The transverse-field Ising model on a ring of 14, at Γ = 1

With Pauli matrices on 14 sites, H = C − Γ Σ Xᵢ and C = Σ J ZᵢZⱼ over 14 bonds:
J = 2 on 7–8, 11–12
J = 1 on 1–2, 1–14, 3–4, 4–5, 6–7, 8–9, 9–10, 10–11, 12–13
J = −1 on 2–3, 5–6, 13–14
Bound the lowest energy E₀.

Bounds are rounded outwards (lower ones down, upper ones up), and the values g(b) are rounded down before they are summed. Errors come from the printed bounds.

C is least, −14, in 24 configurations, such as {1,4,6,8,10,12} down, which frustrates 5–6. So −14 − 14×1 = −28 ≤ E₀ ≤ −14. Give each site half of its bonds' energy, of size at most ½Σ|J|. Xᵢ anticommutes with that, so E₀ ≥ −10×√(1² + 1²) − 4×√(1² + 1.5²) ≥ −21.354.

No off-diagonal element is positive, so E₀ ≥ min Hψ/ψ over configurations, for any ψ > 0 (Barta). Take ψ = r^(C/2) with r = 0.67. If flipping site i raises C by 2bᵢ, then Hψ/ψ = Σ g(bᵢ) with g(b) = −b/2 − 0.67ᵇ, which is at least −1.801 at b = 3, −1.449 at 2, −1.17 at 1, −1 at 0, −0.993 at −1, −1.228 at −2, −1.825 at −3. The worst configuration at each value of C:
C | configurations | down spins of the worst | Hψ/ψ
−14 | 24 | {1,4,6,8,10,12} | 4g(3) + 8g(2) + 2g(0) ≥ −20.796
−12 | 4 | {1,4,7,8,10,12} | 2g(3) + 10g(2) + 2g(−1) ≥ −20.078
−10 | 440 | {1,6,8,10,12} | 4g(3) + 6g(2) + 2g(0) + 2g(−2) ≥ −20.354
−8 | 264 | {1,4,7,9} | 2g(3) + 8g(2) + 2g(0) + 2g(−3) ≥ −20.844
−6 | 1608 | {1,2,6,8,10,12} | 4g(3) + 4g(2) + 2g(0) + 4g(−2) ≥ −19.912
−4 | 1980 | {1,4,5,10,12} | 2g(3) + 6g(2) + 2g(0) + 2g(−2) + 2g(−3) ≥ −20.402
−2 | 2024 | {1,4,7…12} | 8g(2) + 2g(−1) + 2g(−2) + 2g(−3) ≥ −19.684
0 | 3696 | {1,3,4,5,10,12} | 2g(3) + 4g(2) + 2g(0) + 4g(−2) + 2g(−3) ≥ −19.96
2 | 2024 | {1,4} | 6g(2) + 2g(0) + 2g(−2) + 4g(−3) ≥ −20.45
4 | 1980 | {3,4,5,10,12} | 2g(3) + 2g(2) + 2g(0) + 6g(−2) + 2g(−3) ≥ −19.518
6 | 1608 | {1,4,5} | 4g(2) + 2g(0) + 4g(−2) + 4g(−3) ≥ −20.008
8 | 264 | {3,4,5,11,13} | 2g(3) + 2g(0) + 8g(−2) + 2g(−3) ≥ −19.076
10 | 440 | {1,3,4,5} | 2g(2) + 2g(0) + 6g(−2) + 4g(−3) ≥ −19.566
12 | 4 | {3,4,5,12,13} | 2g(1) + 10g(−2) + 2g(−3) ≥ −18.27
14 | 24 | {3,4,5} | 2g(0) + 8g(−2) + 4g(−3) ≥ −19.124
So Barta's bound is E₀ ≥ −20.844.

The eigenvector certifies −19.16821 ≤ E₀ ≤ −19.16820. It has mean X ≈ 0.63, and weight ≈ 0.38 on the 24 minima of C. Optimized Barta and Rayleigh bounds, with sizes counted after symmetry, and errors from that upper end relative to the 5.1682 that it gains below −14:
  log ψ ∝ C (1 parameter): −20.819 (32%) and −18.776 (7.6%)
  a weight per bond (8 parameters): −20.502 (26%) and −18.802 (7.1%)
  + ZᵢZⱼ at distance 2 (15 parameters, 0.2 s): −19.665 (9.6%) and −19.080 (1.7%)
  + all ZᵢZⱼ (49 parameters, 1 s): −19.425 (5.0%) and −19.147 (0.41%)
  + any function of each bᵢ (49 parameters, 0.3 s): −19.425 (5.0%) and −19.147 (0.41%)
Minimizing ⟨H⟩ subject only to ⟨O†O⟩ ≥ 0 needs no enumeration. It gives −19.768 (12%; 154 moments) with O spanned by 1 and single Paulis, −19.768 (12%; 280 moments) with bond ZZ too and −19.346 (3.4%; 1533 moments, 2 s) with all bond strings.

The two simple lower bounds at other fields, each retuned, with wC shared out among the sites and the rest bounded by C's minimum:
Γ | w | anticommutation ≥ | r | Barta ≥ | E₀ ≤
0.25 | 0.4 | −15.72 | 0.44 | −14.98 | −14.66
3 | 1 | −45.04 | 0.851 | −44.82 | −43.67
10 | 1 | −140.95 | 0.9514 | −140.87 | −140.50